The equation of state of the depleted Kondo model on a chain with triangles, four-rings, pentagons and four sites per cell

Spin-½ electrons move on an infinite one-dimensional lattice with sites A, B, C and D in each cell. Each site i of kind B, C or D also has a localized spin ½, labelled i′. Each cell's bonds, with the far end's cell offset in brackets, are of five types:
  α: A–D, B–A(1)
  β: B–C, C–D
  γ: B–D
  δ: C–C(1)
  ζ: D–B(1)
Coordination numbers are 2 for A, and 4 for B, C and D.

  H = −Σ_bonds t T_ij + Σ_sites J_K S_i·S_i′,

with T_ij = Σ_σ (c†_iσ c_jσ + h.c.), n_i = n_i↑ + n_i↓ and S_i the spin at i. Here t = 1; J_K = 0 on A; J_K = −8 on B, C and D. Let e(n) be the ground-state energy per site at n electrons per site. What do bounds on it prove about the chemical potential, the charge gap at n = 1/2 and phase separation?

Bounds are rounded outwards (lower ones down, upper ones up), and the lines' intercepts down. Percentages come from the printed numbers.

Lower bounds come from Anderson's argument. In a symmetry-averaged state equivalent terms have equal means, so one cell of H − μ Σ n_i has the same mean as any cluster operator h with the same total coefficient for each type of term. That mean is at least the lowest level of h over all particle numbers, or the sum of these if several clusters share h. The equivalent sites are B ~ D. The coefficients are optimized on the sites A0 B0 C0 D0 (I) and C0 D0 B1 C1 (II), and then on A0 B0 C0 D0 B1 and C0 B1 C1 D1 C2, there with T_ij and S_i·S_j allowed on further pairs, in 9 s a point. Sites are named by position, so B1 is site B of cell 1. Upper bounds are from matrix-product states of bond dimension up to 56. The gap between the two is given relative to the energy that the upper bound gains over uncorrelated sites, filled at random so as to minimize just the on-site terms.

At n = 1/2, with sites numbered from 1 as listed, the coefficients on four sites, at μ = −2.36, round to
  h on I = −2 T_14 + 0.02 T_23 − 0.37 T_34 − T_24 − 2.04 S_2·S_2′ − 6.48 S_4·S_4′ − 0.51 S_3·S_3′ + 2.36 n_1 + 0.89 n_2 + 2.87 n_4 + 0.28 n_3.
  h on II = −1.65(T_12 + T_34)/2 − T_14 − T_23 − 7.48(S_2·S_2′ + S_3·S_3′)/2 − 7.49(S_1·S_1′ + S_4·S_4′)/2 + 0.96(n_2 + n_3)/2 + 2.08(n_1 + n_4)/2.
With 0, 1, 2, … electrons the lowest levels are about 0.00, −0.889, −0.918, −0.72, −0.28, 1.03, 2.69, 6.92, 12.80 on I; 0.00, −2.05, −3.286, −3.290, −3.13, −1.77, −0.25, 2.51, 6.08 on II. The proved minima give e ≥ [−0.9178 − 3.2902 − 2.36 × 2]/4 = −2.232.

The table's other lower bounds, including all those on 5 sites, come from separate certificates that are not shown. Unless stated otherwise, what follows uses the better lower bound in each row. Each certificate holds at every density, as a line of slope μ below e(n).
n | lower bound, 4 sites | lower bound, 5 sites | upper bound | uncorrelated sites | gap | the better bound's line
1/8 | −0.701 | −0.701 | −0.640 | −0.250 | 16% | −0.001 − 5.604n
1/4 | −1.332 | −1.276 | −1.145 | −0.500 | 20% | −0.277 − 3.998n
1/2 | −2.232 | −2.064 | −1.780 | −1.000 | 36% | −0.943 − 2.243n
3/4 | −2.655 | −2.450 | −2.158 | −1.500 | 44% | −1.802 − 0.865n
1 | −2.860 | −2.531 | −2.275 | −1.500 | 33% | −2.531
5/4 | −2.670 | −2.444 | −2.166 | −1.500 | 42% | −3.777 + 1.066n
3/2 | −2.115 | −1.979 | −1.782 | −1.000 | 25% | −6.4 + 2.947n
13/8 | −1.709 | −1.594 | −1.429 | −0.750 | 24% | −6.814 + 3.212n
7/4 | −1.166 | −1.153 | −1.053 | −0.500 | 18% | −8.939 + 4.449n
Exactly, e(0) = 0 and e(2) = 0.

Since e is convex, its slopes on either side of n lie between those of any chords to a lower and a higher density. The best chords give:
  n = 1/8: μ ≥ (−0.701 − 0)/0.125 ≥ −5.61 and μ ≤ (−1.145 + 0.701)/0.125 ≤ −3.55
  n = 1/4: μ ≥ (−1.276 + 0.640)/0.125 ≥ −5.09 and μ ≤ (−1.780 + 1.276)/0.25 ≤ −2.01
  n = 1/2: μ ≥ (−2.064 + 1.145)/0.25 ≥ −3.68 and μ ≤ (−2.275 + 2.064)/0.5 ≤ −0.42
  n = 3/4: μ ≥ (−2.450 + 1.145)/0.5 ≥ −2.61 and μ ≤ (−2.166 + 2.450)/0.5 ≤ 0.57
  n = 1: μ ≥ (−2.531 + 2.158)/0.25 ≥ −1.50 and μ ≤ (−2.166 + 2.531)/0.25 ≤ 1.46
  n = 5/4: μ ≥ (−2.444 + 2.158)/0.5 ≥ −0.58 and μ ≤ (−1.782 + 2.444)/0.25 ≤ 2.65
  n = 3/2: μ ≥ (−1.979 + 2.166)/0.25 ≥ 0.74 and μ ≤ (−1.053 + 1.979)/0.25 ≤ 3.71
  n = 13/8: μ ≥ (−1.594 + 2.166)/0.375 ≥ 1.52 and μ ≤ (0 + 1.594)/0.375 ≤ 4.26
  n = 7/4: μ ≥ (−1.153 + 1.782)/0.25 ≥ 2.51 and μ ≤ (0 + 1.153)/0.25 ≤ 4.62
The charge gap at n = 1/2, the jump of the slope, is at most −0.42 + 3.68 = 3.26. Chords cannot show that it is positive.

If two densities coexist, e is linear between them. That rules out these pairs, and any that enclose them:
  0 and 1/4: mixed with weights 1/2 and 1/2, they have energy at least −0.638, but e(1/8) ≤ −0.640;
  1/8 and 3/4: mixed with weights 4/5 and 1/5, they have energy at least −1.051, but e(1/4) ≤ −1.145;
  1/4 and 1: mixed with weights 2/3 and 1/3, they have energy at least −1.695, but e(1/2) ≤ −1.780;
  3/4 and 3/2: mixed with weights 1/3 and 2/3, they have energy at least −2.136, but e(5/4) ≤ −2.166;
  1 and 13/8: mixed with weights 3/5 and 2/5, they have energy at least −2.157, but e(5/4) ≤ −2.166;
  3/2 and 2: mixed with weights 1/2 and 1/2, they have energy at least −0.990, but e(7/4) ≤ −1.053.

At a given μ the density minimizes e − μn. A line a + sn and a trial value Φ of e − μn then require a + (s − μ)n ≤ Φ.
  At μ = −3.5 the state with n = 1/4 reaches −0.270, so n ≥ (−0.270 + 0.001)/(−5.604 + 3.5) ≥ 0.12 and n ≤ (−0.270 + 0.943)/(−2.243 + 3.5) ≤ 0.54.
  At μ = −1.5 the state with n = 3/4 reaches −1.033, so n ≥ (−1.033 + 0.277)/(−3.998 + 1.5) ≥ 0.30 and n ≤ (−1.033 + 2.531)/(0 + 1.5) ≤ 1.00.
  At μ = 0.5 the state with n = 5/4 reaches −2.791, so n ≥ (−2.791 + 1.802)/(−0.865 − 0.5) ≥ 0.72 and n ≤ (−2.791 + 6.400)/(2.947 − 0.5) ≤ 1.48.
  At μ = 2.5 the state with n = 3/2 reaches −5.532, so n ≥ (−5.532 + 3.777)/(1.066 − 2.5) ≥ 1.22 and n ≤ (−5.532 + 8.939)/(4.449 − 2.5) ≤ 1.75.